Onsager's bound for 14 line charges in an anisotropic harmonic trap

14 classical line charges (or point vortices) move in a plane: 10 of kind A (charge q = 1) and 4 of kind B (charge q = 13). A pair at distance r has the energy −qq′ ln r, and the trap gives each particle q(x² + 6y²)/2. Enclose the lowest energy E₀.

Bounds are rounded outwards (lower ones down, upper ones up). Gaps come from the printed bounds.

Onsager's idea is to smear each charge over a disc of radius a. By Newton's theorem that can only lower the repulsions, and it adds the self-energy q²(1/8 − ½ ln a). The result is a charged fluid, whose energy is convex in its density, so it can't lie below the fluid's equilibrium.

The fluid. A uniform ellipse with charge Q = 62 and semi-axes X, Y has the inner field 2Q(x/X, y/Y)/(X + Y). To cancel the trap it needs X(X + Y) = 124 and Y(X + Y) = 62/3. So (X + Y)² = 434/3, X = 10.3095 and Y = 1.7182. Its energy is Q²[3/8 − ½ ln((X + Y)/2)] = 3844[3/8 − ¼ ln(217/6)] = −2006.701.

Smearing also raises a particle's trap energy by (7/8)qa². The two costs are least at a² = (2/7)q, when the disc has the fluid's density, and then total q²(3/8 − ½ ln a). The table uses the unrounded a.
kind | a | cost each | cost in all
A | 0.5345 | 0.68819 | 6.882
B | 1.9272 | 7.93513 | 31.741
Subtracting 38.623 gives E₀ ≥ −2045.33.

The best of 300 numerical descents gives −2045.33 ≤ E₀ ≤ −2039.75. Smearing adds 49.00 to each of its second moments Σqx², which the table compares with the fluid's.
axis | fluid's edge | farthest particle | fluid's moment | crystal's | smeared crystal's
x | 10.31 | 9.67 | 1647 | 1553 | 1602
y | 1.72 | 1.23 | 45.76 | 4.317 | 53.32

Overlapping discs account for 0.3% of the gap (uncertified, from unrounded values): 9 AA pairs within 1.07, the closest at 0.85 (0.1%); 4 AB pairs within 2.46, the closest at 2.32 (0.1%) and 2 BB pairs within 3.85, the closest at 3.66 (0.1%). The rest is the smeared crystal's energy above the fluid's. Relative to Σq² = 686, the gap is 0.81%. Other shapes, each at its best size, do no better:
smearing | lower bound | gap
hollow rings | −2078.5 | 5.6%
Gaussian clouds | −2058.6 | 2.7%
discs of one radius, 1.778 | −2066.6 | 3.9%